Frustrating spins 1 on a pair of butterflies sharing a wing tip

All 7 sites have spin s = 1. H = Σ J Sᵢ·Sⱼ over 10 bonds:
J = 3 on 5–6
J = 2 on 1–3, 1–4, 2–3, 2–4, 4–6, 5–7
J = x on 1–2, 4–5, 6–7
As x rises from 0, bound the first point x* at which the ground state's total spin changes.

Bounds are rounded outwards (lower ones down, upper ones up), and the intercepts and slopes of the states' lines are rounded up. Percentages come from the printed bounds.

Write H = A + xB. For x ≤ 0, Lieb–Mattis applies to the sublattices {1,2,6,7} and {3,4,5}, of spins 4×1 = 4 and 3×1 = 3, so S = 1. Let E be the lowest energy with S = 1, and F that of the other 7 sectors. Certified diagonalization (<0.1 s) gives, at x = 0:
S | multiplets | energy ≥ | slope ⟨B⟩ ≤
0 | 36 | −19.592 | 1.913
1 | 91 | −20.882 | 2.633
2 | 105 | −18.343 | 2.595
3 | 84 | −14.339 | 2.668
4 | 49 | −9.178 | 2.616
The 3 sectors left out have energy ≥ −2.631.

Split B into solvable pieces:
  S₁·S₂ ≥ −1×(1 + 1) = −2
  S₄·S₅ ≥ −1×(1 + 1) = −2
  S₆·S₇ ≥ −1×(1 + 1) = −2
So B ≥ −2 − 2 − 2 = −6. By Weyl, F ≥ −19.592 − 6x while E's state at x = 0 gives E ≤ −20.881 + 2.633x, so x* ≥ 1.289/8.633 ≥ 0.149.

E and F are concave, so they lie above their chords and below their states' lines ⟨A⟩ + x⟨B⟩. The spin holds while one of E's lines is under F's chords, and has changed once one of F's lines is under E's chords. A coarse scan first finds the spin changed at x = 2, so start there.
x = 2: E ≥ −17.004 with line −16.358 − 0.322x, and F ≥ −18.144 (S = 0) with line −17.317 − 0.412x.
  −20.881 + 2.633x minus F's chord is −1.289 at 0 and 2.529 at 2, so x* ≥ 2×1.289/3.818 ≥ 0.67.
  −17.317 − 0.412x minus E's chord is 3.565 at 0 and −1.137 at 2, so x* ≤ 2×3.565/4.702 ≤ 1.52.
x = 1: E ≥ −18.402 with line −20.66 + 2.26x, and F ≥ −18.239 (S = 0) with line −18.939 + 0.701x.
  [0, 1] is safe: at worst, at 1, −18.400 < −18.239.
  −20.66 + 2.26x minus F's chord is −0.161 at 1 and 2.004 at 2, so x* ≥ 1 + 1×0.161/2.165 ≥ 1.07.
  −18.939 + 0.701x minus E's chord is 0.164 at 1 and −0.533 at 2, so x* ≤ 1 + 1×0.164/0.697 ≤ 1.24.
x = 1.3: E ≥ −17.759 with line −20.355 + 1.998x, and F ≥ −18.089 (S = 0) with line −18.488 + 0.308x.
  −20.66 + 2.26x minus F's chord is −0.161 at 1 and 0.367 at 1.3, so x* ≥ 1 + 0.3×0.161/0.528 ≥ 1.091.
  −18.939 + 0.701x minus E's chord is 0.164 at 1 and −0.2687 at 1.3, so x* ≤ 1 + 0.3×0.164/0.4327 ≤ 1.114.
x = 1.1: E ≥ −18.1788 with line −20.5859 + 2.1884x, and F ≥ −18.1755 (S = 0) with line −18.7979 + 0.5659x.
  [1, 1.1] is safe: at worst, at 1.1, −18.178 < −18.176.
  −20.5859 + 2.1884x minus F's chord is −0.00316 at 1.1 and 0.34802 at 1.3, so x* ≥ 1.1 + 0.2×0.00316/0.35118 ≥ 1.1017.
  −18.7979 + 0.5659x minus E's chord is 0.00339 at 1.1 and −0.30323 at 1.3, so x* ≤ 1.1 + 0.2×0.00339/0.30662 ≤ 1.1023.

So 1.1017 ≤ x* ≤ 1.1023. The width is 0.054% of the lower end, and Weyl's bound reached 14% of that end. To first order in x, S = 0 would cross at (−19.592 + 20.882)/(2.633 − 1.913) ≈ 1.79. Classical spins start to cant near 0.857. Further diagonalization finds a ground state with S = 0 at x = 1.11, 2, 3 and 4; S = 1 at x = 6, 10 and 20.